Electrons at fillings 1/5, 4/11 and 3/5 of the n = 3 Landau level, with Rytova–Keldysh screening

Spin-polarized electrons on the infinite plane are confined to the n = 3 Landau level, with ν particles per flux quantum. Lengths are in magnetic lengths ℓ, and energies in e²/ℓ. The sheet is polarizable, with screening length 4. The pair potential is v(r) = ∫₀^∞ exp(−z) dz/√(r² + 16z²), with transform v̂(k) = 2π/(k(1 + 4k)). The level's form factor is F = 1 − (3/2)x + (3/8)x² − (1/48)x³, with x = k². We bound ε, the least interaction energy per particle less the uniform mean field, in this projected model.

Bounds are rounded outwards: lower ones and their terms down, and upper ones (the trial states' energies) up. Gaps and percentages come from the printed numbers.

The guiding centres Rⱼ have a structure factor s = ⟨|Σⱼ exp(ik·Rⱼ)|²⟩/N ≥ 0, averaged over angles and without the mean density's peak. Write x = k² and [f] = ∫s f exp(−x/2) dx. A particle has on average aₘ = 2ν − 2(−1)ᵐ + [Lₘ] ≥ 0 partners of relative angular momentum m, with Laguerre's Lₘ(x). The statistics make aₘ = 0 for even m. Pairs of holes can't be negative in number either, so aₘ ≥ 8 − 4/ν for odd m. With U = (1 − (3/2)x + (3/8)x² − (1/48)x³)² v̂/(4π), ε = ε₀ + [U]/2, where ε₀ = −½∫U exp(−x/2) dx = −0.133126, rounded down. Since s ≥ 0, any W ≤ U has [W] ≤ [U]. A certificate is a W whose moment the constraints bound from below. Interval arithmetic proves each inequality for all x > 0.

Those are the pair constraints. For three-fermion operators O, ⟨O†O + OO†⟩ ≥ 0 gives matrix conditions on the same unknowns. T2 is for a pair with odd m and a hole with angular momentum j about it, up to some m + j. Its diagonal is aₘ/4 + [ψ] ≥ 1, where ψ = 2(i!/(i + l)!) xˡ Lᵢ⁽ˡ⁾(x)² exp(−x/2), i = min(m, j) and l = |m − j|. T1 is for three particles, up to some total angular momentum, and starts with 3a₁ + a₃ ≥ 16 − 16/(3ν).

ν = 1/5.
W = 0.0065L₀ + 0.002L₂ + 0.0012L₃ + 0.0029L₄ + 0.0026L₅ + 0.0038L₆ + 0.0013L₇ = 0.0203 − 0.0641x + 0.1333x²/2 − 0.1603x³/6 + 0.1184x⁴/24 − 0.0527x⁵/120 + 0.0129x⁶/720 − 0.0013x⁷/5040 ≤ U

x | 0.5 | 0.8 | 2 | 4.1 | 7 | 9.9 | 15
U | 0.02150 | 0.00011 | 0.02360 | 0.00216 | 0.04878 | 0.08459 | 0.4330
W | 0.00187 | −0.00012 | 0.01096 | 0.00186 | 0.03295 | 0.08406 | 0.1553

So [W] = 0.0202 − 0.0406ν + 0.0012a₃ + 0.0026a₅ + 0.0013a₇, and ε ≥ −0.13313 + 0.00604 = −0.12709.

ν = 4/11.
W = 0.00317L₀ + 0.00212L₂ + 0.00124L₄ + 0.00074L₅ + 0.00257L₆ + 0.00068L₇ = 0.01052 − 0.03308x + 0.06979x²/2 − 0.08756x³/6 + 0.06729x⁴/24 − 0.03044x⁵/120 + 0.00733x⁶/720 − 0.00068x⁷/5040 ≤ U

x | 0.5 | 0.8 | 2 | 4.8 | 7 | 11.1 | 15
U | 0.02150 | 0.00011 | 0.02360 | 0.00043 | 0.04878 | 0.04451 | 0.4330
W | 0.00105 | −0.00002 | 0.00457 | 0.00040 | 0.03835 | 0.04373 | 0.3353

So [W] = 0.01536 − 0.02104ν + 0.00074a₅ + 0.00068a₇, and ε ≥ −0.13313 + 0.00385 = −0.12928.

ν = 3/5. Use T2 for m = 5 and j = 4, with ψ = (2/5)x(5 − 10x + 5x² − (5/6)x³ + (1/24)x⁴)² exp(−x/2). The optimum with pair constraints alone violates it, with a₅/4 + [ψ] = 0.828.
W = 0.002973L₀ + 0.001826L₂ + 0.001121L₄ + 0.00088125L₅ + 0.002484L₆ + 0.000503L₇ + 0.001085ψ = 0.00978825 − 0.03096725x + 0.0651875x²/2 − 0.0805815x³/6 + 0.06039225x⁴/24 − 0.02634825x⁵/120 + 0.006005x⁶/720 − 0.000503x⁷/5040 + 0.001085ψ ≤ U

x | 0.5 | 0.8 | 2 | 4.6 | 7 | 10.4 | 15
U | 0.02150 | 0.00011 | 0.02360 | 1×10⁻⁶ | 0.04878 | 0.07114 | 0.4330
W | 0.00115 | −0.00003 | 0.00486 | −0.00001 | 0.03710 | 0.07107 | 0.4316

So [W] = 0.0048626 + 0.00061(a₅ − 4/3) + 0.000503(a₇ − 4/3) + 0.001085(a₅/4 + [ψ] − 1), and ε ≥ −0.133126 + 0.002431 = −0.130695.

Upper bounds come from Hartree–Fock states. Uniform occupation gives νε₀, and each density wave adds its direct energy less its exchange.

State | ν = 1/5 | ν = 4/11 | ν = 3/5
uniform occupation | −0.0266 | −0.0484 | −0.07987
stripes | −0.1115 (period 7.3) | −0.1198 (period 7.2) | −0.12502 (period 7.2)
triangular Wigner crystal | −0.1150 | −0.1172 | −0.12341 (of holes)
triangular crystal of 2-particle bubbles | −0.1193 | −0.1188 | −0.12353 (of holes)
triangular crystal of 3-particle bubbles | −0.1105 | −0.1223 | −0.12588 (of holes)
triangular crystal of 4-particle bubbles | −0.0938 | −0.1215 | −0.12615 (of holes)
triangular crystal of 5-particle bubbles | – | −0.1172 | −0.12443 (of holes)

Optimized lower bounds follow, first from the pair constraints up to a given m, and last with one group of them left out.

Constraints | ν = 1/5 | ν = 4/11 | ν = 3/5 | Time
s ≥ 0 alone | −0.1332 | −0.1332 | −0.13313 | –
m ≤ 1 | −0.1332 | −0.1332 | −0.13313 | 0.07 s
m ≤ 3 | −0.1332 | −0.1332 | −0.13313 | 0.07 s
m ≤ 5 | −0.1332 | −0.1332 | −0.13313 | 0.09 s
m ≤ 7 | −0.1270 | −0.1293 | −0.13080 | 0.2 s
m ≤ 11 | −0.1250 | −0.1291 | −0.13070 | 0.2 s
m ≤ 15 | −0.1250 | −0.1291 | −0.13069 | 0.3 s
m ≤ 19 | −0.1250 | −0.1291 | −0.13069 | 0.3 s
pairs and T1 to 15 | −0.1250 | −0.1290 | −0.13020 | 0.5 s
pairs and T2 to 4 | −0.1250 | −0.1290 | −0.13069 | 0.3 s
pairs and T2 to 10 | −0.1250 | −0.1277 | −0.12973 | 0.8 s
pairs and T1 to 15 and T2 to 16 | −0.1248 | −0.1273 | −0.12947 | 2.0 s
m ≤ 19 without the statistics' zeros | −0.1250 | −0.1291 | −0.13071 | –
m ≤ 19 without aₘ ≥ 0 | −0.1290 | −0.1299 | −0.13069 | –
m ≤ 19 without hole pairs | – | – | −0.13105 | –

With gaps relative to the best trial state's gain over uniform occupation:
At ν = 1/5, −0.1248 ≤ ε ≤ −0.1193 (5.9%); T1 and T2 close 3.5% of the gap that pairs leave.
At ν = 4/11, −0.1273 ≤ ε ≤ −0.1223 (6.8%); T1 and T2 close 26% of the gap that pairs leave.
At ν = 3/5, −0.12947 ≤ ε ≤ −0.12615 (7.2%); T1 and T2 close 27% of the gap that pairs leave.

The first amplitudes at the relaxations' optima are uncertified, and 0 means under 0.0005.

m | 1 | 3 | 5 | 7
pseudopotential Vₘ | 0.211 | 0.191 | 0.175 | 0.158
ν = 1/5: aₘ with pair constraints | 0.76 | 0 | 0 | 0
with T1 and T2 | 0.72 | 0 | 0 | 0
in the best trial state | 1.00 | 0.004 | 0.04 | 0.20
ν = 4/11: aₘ with pair constraints | 2.00 | 0.46 | 0 | 0
with T1 and T2 | 1.69 | 0.70 | 0.38 | 0.31
in the best trial state | 1.52 | 0.70 | 0.70 | 1.21
ν = 3/5: aₘ with pair constraints | 2.66 | 1.98 | 1.33 | 1.33
with T1 and T2 | 2.55 | 1.92 | 1.73 | 1.68
in the best trial state | 2.55 | 2.03 | 1.93 | 2.02